Relaxation rate of a facilitated spin chain with a softened constraint

In equilibrium the sites of an infinite chain independently hold 0 or 1, with probabilities 1/5 and 4/5. Site i is redrawn at rate 1 if at least one of the sets {i − 1} and {i + 1, i + 2, i + 3} holds only 1's, and at rate 1/20 otherwise. Bound the generator's gap Δ.

All bounds are rounded outwards (lower ones down, upper ones up). The percentage width comes from the printed bounds, as does the percentage after “at least”, which is rounded down.

Minus the generator is H = Σhᵢ, where hᵢ = g(1 − average over site i), and the rate g depends on the context, which is written with a dot for that site. Comparison with independent sites gives Δ ≥ 1/20.

On 2 free sites (in parentheses) between fixed ones, the nonzero blocks of H are
0(00,01,10,11)000 (and 5 more with this spectrum): [[8,−4,−4,0], [−1,5,0,−4], [−1,0,81,−80], [0,−1,−20,21]]/100, characteristic polynomial x(20x − 1)(2000x² − 2200x + 181), eigenvalues 0, 1/20, 0.0896, 1.01
0(00,01,10,11)110: [[8,−4,−4,0], [−1,81,0,−80], [−1,0,81,−80], [0,−20,−20,40]]/100, characteristic polynomial x(100x − 81)(100x² − 129x + 10), eigenvalues 0, 0.0828, 81/100, 1.21
0(00,01,10,11)111 (and 7 more with this spectrum): [[84,−80,−4,0], [−20,100,0,−80], [−1,0,81,−80], [0,−20,−20,40]]/100, characteristic polynomial x(x − 1)(100x² − 205x + 86), eigenvalues 0, (41 − √305)/40, 1, (41 + √305)/40
1(00,01,10,11)111: [[8,−4,−4,0], [−1,5,0,−4], [−1,0,5,−4], [0,−1,−1,2]]/5, eigenvalues 0, 1 (×2), 2

On 3 free sites, the slowest blocks of H are
0(000,001,010,011,100,101,110,111)000 (and 3 more with this spectrum): [[12,−4,−4,0,−4,0,0,0], [−1,9,0,−4,0,−4,0,0], [−1,0,85,−80,0,0,−4,0], [0,−1,−20,25,0,0,0,−4], [−1,0,0,0,85,−4,−80,0], [0,−1,0,0,−1,82,0,−80], [0,0,−1,0,−20,0,101,−80], [0,0,0,−1,0,−20,−20,41]]/100, eigenvalues 0, 1/20, 0.0896, 0.129, 0.599, …
0(000,001,010,011,100,101,110,111)100 (and 1 more with this spectrum): [[12,−4,−4,0,−4,0,0,0], [−1,9,0,−4,0,−4,0,0], [−1,0,85,−80,0,0,−4,0], [0,−1,−20,101,0,0,0,−80], [−1,0,0,0,85,−4,−80,0], [0,−1,0,0,−1,82,0,−80], [0,0,−1,0,−20,0,101,−80], [0,0,0,−20,0,−20,−20,60]]/100, eigenvalues 0, 0.0827, 0.129, 0.532, 0.639, …

Upper bounds. A test function Σₓe^(ikx)uₓ gives Δ ≤ f/S, its Dirichlet form over its variance, per site. Below, [w] is 1 where the string w occurs and 0 elsewhere. For u = [000] at k = 0, f sums probability × rate × |change|² over one direction of each move that contributes: 00(1→0)00 4/3125 × 1/100 × 9; 00(1→0)01 16/3125 × 1/100 × 4; 00(1→0)10 16/3125 × 1/100 × 1; 00(1→0)110 64/15625 × 1/100 × 1; 00(1→0)111 256/15625 × 1/5 × 1; 10(1→0)00 16/3125 × 1/100 × 4; 10(1→0)01 64/3125 × 1/100 × 1; 1(1→0)00 16/625 × 1/5 × 1. S is the Fourier sum of the covariances at all distances, and both come from unrounded values. The best few distinct bounds from each length of string, with k the best multiple of π/2 or π/3 for each u:
u | mean | covariance at distance 0, 1, … | k | S | f | Δ ≤
[0] | 1/5 | 4/25 | 0 | 4/25 | 0.1452 | 0.908
[00] | 1/25 | 24/625, 4/625 | 0 | 32/625 | 3416/78125 | 427/500
[01] | 4/25 | 84/625, −16/625 | π | 116/625 | 0.1701 | 0.917
[000] | 1/125 | 124/15625, 24/15625, 4/15625 | 0 | 36/3125 | 0.00922 | 0.801
[101] | 16/125 | 0.112, −256/15625, 64/15625 | π | 0.1526 | 0.1373 | 0.900
[0000] | 1/625 | 0.00160, 0.000317, 24/390625, 4/390625 | 0 | 0.002376 | 0.001939 | 0.817
[00000] | 1/3125 | 0.000320, 0.0000639, 0.0000127, 2.46×10⁻⁶, … | 0 | 0.0004788 | 0.0004071 | 0.851
[000000] | 1/15625 | 0.0000640, 0.0000128, 2.56×10⁻⁶, 5.08×10⁻⁷, … | 0 | 0.00009594 | 0.00008526 | 0.889
Optimizing u on 2, 3, 7, 9 sites (2, 4, 64, 256 parameters, 0.4 s) gives Δ ≤ 0.793, 0.679, 0.566, 0.559 at k = 0.

Lower bounds. Let εₘ be the least nonzero level of m consecutive terms with the worst fixed boundary. Terms more than 3 apart commute, so their products are ≥ 0, and ‖h‖ ≤ 1. Squaring the block and adding its translates, as Knabe did, then gives Δ ≥ (mεₘ − 3²)/(m − 3), which no length below makes positive. More flexibly, a semidefinite program makes Σᵢⱼhᵢhⱼ/(m − |i − j|) − γΣhᵢ/m + Y⊗1 − 1⊗Y ≥ 0 on the block, where Y acts on the excited states of m − 1 terms, within each class of strings that they connect. Over all translates Y cancels and only distant products are missing, so H² ≥ γH and Δ ≥ γ.
m | largest matrix | εₘ ≥ | that boundary | unknowns in Y | γ | seconds
4 | 16 | 0.0825 | 0…000 | 448 | 0.272 | 0.1
5 | 32 | 0.1185 | 0…000 | 1920 | 0.351 | 3
6 | 64 | 0.1558 | 0…000 | 7936 | 0.430 | 99
7 | 128 | 0.1936 | 0…000 | – | not run | 0.2
8 | 256 | 0.2308 | 0…000 | – | not run | 0.9

What mattered at m = 5. Each version of that inequality is limited by a worst block state (uncertified), whose products at distance 0, 1, … add up to about the best γ, in units of its energy. With Y = 0 it has 59, 9, 8, 22, 2% of its energy on successive terms (averaged over degenerate states), whereas Y forces equal shares.
version | % of its energy in the leading contexts | products by distance | γ
Y = 0 | 0·111: 54, 1·110: 17, 1·111: 5, 1·010: 5, the rest: 19 | 0.869, −0.182, −0.175, −0.661, 0.008 | none
no products beyond distance 3 | 0·000: 96, 1·000: 3, the rest: 1 | 0.085, 0.037, 0.077, 0.075 | 0.273
full | 0·000: 96, 1·000: 3, the rest: 1 | 0.085, 0.038, 0.077, 0.075, 0.078 | 0.351

So 0.430 ≤ Δ ≤ 0.559, a width of 23% of the upper bound. The level ε₈ ≤ 0.2309, with 18, 18, 18, 17, 15, 14, <1, <1% of its energy on successive terms (averaged over its degenerate states), lies at least 46% below Δ: the ends put it inside the bulk gap.